Boundary terms in a cluster bound for the Hubbard model on the cubic lattice of linked octahedra at n = 1

Spin-½ electrons move on an infinite three-dimensional lattice with sites A, B, C, D, E and F in each cell. Each cell's bonds, with the far end's cell offset in brackets, are of two types:
  α: A–B, A–C, A–E, A–F, B–C, B–D, B–F, C–D, C–E, D–E, D–F, E–F
  β: A–D(1,0,0), B–E(0,1,0), C–F(0,0,1)
Each site has five bonds.

  H = −Σ_bonds t T_ij + Σ_sites U d_i,

with T_ij = Σ_σ (c†_iσ c_jσ + h.c.), n_i = n_i↑ + n_i↓ and d_i = n_i↑ n_i↓. Here t = 1 and U = 8. There is n = 1 electron per site, and e is the ground-state energy per site.

Take the cluster A000 B000 C000 D000 E000 F001, with sites numbered 1 to 6 in that order. Sites are named by position, so B100 is site B of cell (1,0,0). Which equalities between the means of equivalent operators raise its lower bound on e most, once the weights of H's own terms are optimized?

Bounds are rounded outwards (lower ones down, upper ones up). Gaps and percentages come from the printed numbers.

Averaging a ground state over the lattice's symmetries keeps its energy and gives equivalent terms equal means. All sites are equivalent. So if a cluster operator h has the same total coefficient, for each type of term, as one cell of H − μ Σ n_i, then 6e − 6μ = ⟨h⟩, which is at least the lowest level λ of h over all sectors of particle number and Sᶻ. Each bound has its own best μ, and a cluster's means refer to a mixture of the lowest states of h with the right density. The cluster has the bonds α 12 13 15 23 24 34 35 45, β 36. Equal weights give
  h = −1.5(T_12 + T_13 + T_15 + T_23 + T_24 + T_34 + T_35 + T_45) − 3 T_36 + 8(d_1 + d_2 + d_3 + d_4 + d_5 + d_6) − μ[(n_1 + n_2 + n_3 + n_4 + n_5 + n_6)],
and e ≥ −1.1323 at μ ≈ 5.10. The largest sector has 400 states. Some of the means that should agree are (uncertified)
  d_1 0.054, d_3 0.142, d_6 0.152;
  T_12 0.703, T_13 0.300;
  n_1 0.981, n_3 1.014, n_6 1.061.
The optimized weights, at μ = 3.87, round to
  h = −2.78(T_12 + T_15 + T_24 + T_45)/4 − 9.22(T_13 + T_23 + T_34 + T_35)/4 − 3 T_36 + 12.12(d_1 + d_2 + d_4 + d_5)/4 + 30.94 d_3 + 4.94 d_6 − 6.37(n_1 + n_2 + n_4 + n_5)/4 − 15.31 n_3 − 1.54 n_6.
With 0, 1, 2, … electrons the lowest levels are about 0.00, −17.36, −23.67, −25.38, −26.70, −28.01, −28.114, −27.60, −26.45, −24.14, −21.40, −15.93, 1.56. The proved minimum gives e ≥ [−28.1136 + 3.87 × 6]/6 = −0.8156. A separate certificate, not shown, has less rounded coefficients, and its own minimum over all particle numbers gives −0.8154.

Upper bounds come from trial states. Uncorrelated sites, filled at random so as to minimize just the on-site terms, have energy 0. A Hartree–Fock state in a doubled cell (local spins up to 0.45, hardly any net spin) gives e ≤ −0.4610. Separate rods holding 13/15 of the bonds, in matrix-product states of bond dimension 50, give e ≤ −0.4538. A gap is the distance from a lower bound to −0.4610, relative to the energy 0.4610 gained over the uncorrelated sites.

If operators O₁ and O₂ are equivalent in the lattice, a multiple of O₁ − O₂ may be added to h, and the best one forces ⟨O₁⟩ = ⟨O₂⟩. Below, operators are averaged over the permutations generated by (2 5) and (1 2)(4 5). We write S_i for the spin at i, P_ij = c†_i↑ c†_i↓ c_j↓ c_j↑ + h.c., X_ij = Σ_σ (c†_iσ c_jσ + h.c.) n_i,−σ, Y_ij = Σ_σ (c†_iσ c_jσ + h.c.)(n_i,−σ − n_j,−σ)², S_ij = ½ c†_i σ c_j + h.c. (σ being the Pauli matrices) and R_kij = c†_k↑ c†_k↓ (c_i↓ c_j↑ + c_j↓ c_i↑) + h.c. For the five types of operator whose means disagree most, among simple ones on up to three orbitals, imposing just the most violated relation gives
  S_1·S_25 − S_3·S_14, with mean 0.155: e ≥ −0.8075;
  Y_12 − Y_13, with mean 0.105: e ≥ −0.7983;
  n_1 S_2·S_3 − n_3 S_1·S_2, with mean 0.086: e ≥ −0.8102;
  S_1·S_3 − S_1·S_2, with mean 0.079: e ≥ −0.8106;
  S_1·S_23 − S_3·S_12, with mean 0.073: e ≥ −0.7750.
Each step below makes such trials and keeps the best, reoptimizing all coefficients. An arrow is a translation, and ~ another symmetry.
step | O₁ | O₂ | their sites | ⟨O₁⟩, ⟨O₂⟩ before | both after | lower bound | its rise as a share of the starting gap
1 | S_1·S_23 | S_3·S_12 | A000 B000 C000 ~ C000 A000 B000 | −0.050, −0.123 | −0.067 | −0.7750 | 11%
2 | S_1·S_25 | S_3·S_14 | A000 B000 E000 ~ C000 A000 D000 | 0.021, −0.132 | −0.106 | −0.7682 | 1.9%
3 | n_1 S_2·S_4 | n_1 S_3·S_4 | A000 B000 D000 ~ A000 C000 D000 | −0.030, −0.108 | −0.087 | −0.7621 | 1.7%
4 | X_31 | X_12 | C000 A000 ~ A000 B000 | 0.271, 0.246 | 0.261 | −0.7541 | 2.3%
5 | R_124 | R_134 | A000 B000 D000 ~ A000 C000 D000 | −0.029, −0.046 | −0.038 | −0.7528 | 0.4%
6 | P_12 | P_13 | A000 B000 ~ A000 C000 | 0.029, 0.023 | 0.024 | −0.7509 | 0.5%
7 | X_63 | X_36 | F001 C000 ~ C000 F001 | 0.498, 0.477 | 0.488 | −0.7505 | 0.1%
8 | Y_12 | Y_13 | A000 B000 ~ A000 C000 | 0.337, 0.329 | 0.330 | −0.7502 | 0.1%
9 | d_1 S_2·S_3 | d_3 S_1·S_2 | A000 B000 C000 ~ C000 A000 B000 | 0.002, −0.002 | −0.002 | −0.7478 | 0.7%

At step 4 the largest mismatch, 0.040 between X_63 and X_36, would have gained 0.0015, against 0.0080 for the one kept.

Optimizing the weights of H's terms imposes 5 relations and gives −0.8154. Whole families add to that:
family | more relations | lower bound | share of that gap closed
+ S_k·S_ij | 3 | −0.7677 | 13%
+ Y_ij | 1 | −0.7983 | 4.8%
+ n_i n_j | 1 | −0.8028 | 3.6%
+ d_k S_i·S_j | 3 | −0.8034 | 3.4%
+ n_k n_i n_j | 1 | −0.8034 | 3.4%
+ n_i d_j | 3 | −0.8035 | 3.4%
+ d_k T_ij | 3 | −0.8068 | 2.4%
+ R_kij | 3 | −0.8077 | 2.2%
+ n_k S_i·S_j | 3 | −0.8085 | 1.9%
+ X_ij | 3 | −0.8103 | 1.4%
+ S_i·S_j | 1 | −0.8106 | 1.4%
+ n_k T_ij | 3 | −0.8139 | 0.4%
+ the families on up to two orbitals together | 11 | −0.7839 | 8.9%
+ the families on up to three orbitals together | 30 | −0.7441 | 20%
The first eight families' largest mismatches at the optimized weights are S_1·S_25 0.034 against S_3·S_14 −0.121; Y_12 0.441 against Y_13 0.336; n_1 n_3 0.973 against n_1 n_2 0.950; d_1 S_2·S_3 −0.004 against d_3 S_1·S_2 −0.012; n_1 n_3 n_4 0.916 against n_1 n_2 n_4 0.872; n_1 d_3 0.076 against n_1 d_2 0.065; d_1 T_34 0.069 against d_1 T_24 0.048; R_124 −0.028 against R_134 −0.051.
The families d_i d_j and P_ij, with two relations in all, gain next to nothing alone and have no row. The last row took 1 s from a warm start, and the nine chosen relations reach 95% of its gain over their starting point.

The gap 0.2831 of the best bound splits among the terms of H by the difference of their uncertified means:
term | coefficient per site | mean in the bound | in the best trial state | part of the gap
d_i | 8 | 0.0896 | 0.0500 | −0.317
T_ij on α bonds | −2 | 0.4833 | 0.3118 | 0.343
T_ij on β bonds | −0.5 | 0.9888 | 0.4751 | 0.257

Result: −0.7441 ≤ e ≤ −0.4610, a gap of 61%. The lower bound comes from adding the families on up to three orbitals together, by a separate certificate that is not shown.